The fourth Pᵉ level of four bosons on a centre of charge 4, by projecting the repulsion

Four identical spinless bosons of unit mass and charge −1 move around a fixed charge Z = 4. In the continuum and in atomic units, H = Σᵢ(pᵢ²/2 − 4/rᵢ) + Σᵢ<ⱼ 1/rᵢⱼ. The sector Pᵉ has L = 1 and even parity, with multiplets at E₁ ≤ E₂ ≤ …. Enclose E₄.

Bounds and ranges are rounded outwards (lower ends down, upper ends up), with levels without repulsion and the blocks' levels rounded down. The shares kept and each step's gap come from the printed numbers.

Without repulsion the orbitals lie at −8/n², and Pᵉ begins with 1s²2p3p at −18.889; 1s²2p4p at −18.5; 1s²2p5p at −18.32; 1s²2p6p at −18.223; 1s²2p7p at −18.164. So E₄ ≥ −18.223. As Z → ∞ the fourth level becomes 1s²2p6p. The hydrogenic Slater integrals of 1s²2p6p, in units of Z, are F⁰ = 5/8 for 1s²; F⁰ = 59/243, G¹ = 112/2187 for 1s2p; F⁰ = 0.02748, G¹ = 0.001599 for 1s6p; F⁰ = 0.02576, F² = 0.002683, G⁰ = 7.900×10⁻⁴, G² = 0.001062 for 2p6p.

For a projector P on pair functions, Cauchy–Schwarz gives 1/r₁₂ ≥ P(P r₁₂ P)⁻¹P (Bazley). With a single function this replaces ⟨1/r₁₂⟩ by 1/⟨r₁₂⟩. At Z = 4 the six pairs of 1s²2p6p Pᵉ are:
pair | number | ⟨1/r₁₂⟩ | ⟨r₁₂⟩ | share kept
1s² S | 1 | F⁰ = 2.500 | 0.5469 | 73%
1s2p P° | 2 | F⁰ + G¹/3 = 1.039 | 1.277 | 75%
1s6p P° | 2 | F⁰ + G¹/3 = 0.1121 | 13.26 | 67%
2p6p Pᵉ | 1 | F⁰ − F²/5 − G⁰ + G²/5 = 0.09858 | 13.33 | 76%
Summed over pairs, that keeps 3.62 of a repulsion of 4.90.

Let P cover all pairs from 1s, 2p–6p, so that a boson outside this set feels no repulsion. Lower all omitted orbitals of each l to the first of them, written for instance ≥3d (Fox). This comparison Hamiltonian splits into blocks. The inner block, with all four in the set, has 160 states, starting at −14.772, −14.721, −14.623 and −14.442. The others have infinitely degenerate levels. Here are the lowest few, one for each symmetry of the core, which is named by its largest component:
1s² S + ≥3d, ≥3d: −14.160 − 8/9 − 8/9 ≥ −15.938
1s²2p P° + ≥7p: −14.688 − 8/49 ≥ −14.852
The first undercuts −14.442, so E₄ ≥ −15.938.

Next we add hydrogenic shells or compact orbitals r^(l+j) exp(−8r), j = 0, 1, …, whose one-boson levels are also replaced by lower bounds. Compact (1,1) means one s and one p in all. At each step E₄ lies above the lesser of the two block columns, and below full CI in the same orbitals, all verified in interval arithmetic. Gaps are relative to 4.067, the best CI energy's rise above −18.223, and times leave out the integrals and the other moves.
step | added | states | inner block's fourth level | lowest other block | CI | gap | seconds | other moves tried, and their gaps
1 | 1s, 2p–6p | 160 | −14.442 | S + ≥3d, ≥3d at −15.938 | −13.763 | 53% | 0.07 | –
2 | 7p–8p, 3d–4d, 4f | 1456 | −14.667 | S + ≥5d, ≥5d at −14.799 | −13.957 | 21% | 0.3 | –
3 | compact (1,1) | 2367 | −14.360 | S + ≥5d, ≥5d at −14.494 | −14.021 | 12% | 0.4 | 9p–10p, 5d, 5f, 5g: 18%
4 | compact (2,2,1) | 4911 | −14.234 | S + ≥5d, ≥5d at −14.379 | −14.086 | 7.2% | 0.5 | 9p–10p, 5d, 5f, 5g: 9.3%
5 | 9p–10p, 5d, 5f, 5g | 15672 | −14.264 | P° + ≥11p at −14.317 | −14.127 | 4.7% | 2.3 | compact (3,3,2,1): 5.8%
6 | compact (3,3,2,1) | 30898 | −14.220 | P° + ≥11p at −14.273 | −14.149 | 3.0% | 9.8 | 11p–12p: 4.1%
7 | compact (5,4,3,2) | 58082 | −14.201 | P° + ≥11p at −14.254 | −14.156 | 2.4% | 10 | 11p–12p: 2.5%
Step 2 moves the limiting block's ≥3d to ≥5d for two bosons, worth 8(1/9 − 1/25 + 1/9 − 1/25) = 1.14, and the bound, now set by S + ≥5d, ≥5d, gains 1.139. Step 5 moves the limiting block's ≥5d to ≥6d for two bosons, worth 8(1/25 − 1/36 + 1/25 − 1/36) = 0.196, and the bound, now set by P° + ≥11p, gains 0.062. The block P° + ≥11p still limits the last step. Further shells weren't added, within the limits set on the ladder. Thus −14.254 ≤ E₄ ≤ −14.156, from step 7.

These diagnostics are uncertified, and use unrounded values. The last CI state's repulsion of 3.30 comes mainly from the pair symmetries below. The fourth column is the share that the projection misses in each step's own CI state. The last is how far the fourth inner level, whichever state that then is, falls if this symmetry's repulsion is dropped.
symmetry | pairs | repulsion | missed at steps 1–7 | fall
S | 1.00 | 2.20 | 26%, 26%, 6.3%, 2.8%, 2.8%, 1.9%, 1.5% | 2.31
P° | 3.99 | 1.06 | 2.0%, 2.8%, 2.1%, 1.5%, 1.3%, 0.81%, 0.55% | 1.62
Pᵉ | 1.00 | 0.0428 | 4.2%, 2.4%, 2.4%, 2.4%, 0.51%, 0.50%, 0.49% | 0.0419
In all 0.039 is missed, 85% of it in S pairs, against a last gap of 0.098 that includes a drop of 0.053 to the block P° + ≥11p. Traces aside, the CI state (in brackets, the inner block's) has 1.997 (1.998) s and 2.002 (2.001) p bosons, and in unscreened orbitals it includes 17% (21%) 1s²2p10p, 16% (15%) 1s²2p9p, 15% (17%) 1s²3p10p and 15% (13%) 1s²3p9p.

A core with L = 0 and even parity can't couple with a free boson to Pᵉ. The Pᵉ continuum starts at the lowest P° level of three bosons, which a separate calculation puts in [−14.147, −14.146]. So E₄ is bound by 0.009 to 0.108. Step 7's other eigenvalues put E₁ in [−14.268, −14.223], E₂ in [−14.254, −14.183] and E₃ in [−14.254, −14.167]. With the inner block's next level in place of its fourth, the best step gives only E₅ ≥ −14.254, which proves no gap above E₄.

Beyond first order, Δ = E₄ + (41/36)Z² − 1.22541Z lies in [−0.934, −0.835]. Projection and CI at other charges give:
Z = 6 (1s, 2p–11p, 3d–4d, 4f + 14 compact): E₄ in [−34.587, −34.492], Δ in [−0.940, −0.844]
Z = 10 (1s, 2p–8p, 3d + 25 compact): E₄ in [−102.612, −102.489], Δ in [−0.978, −0.854]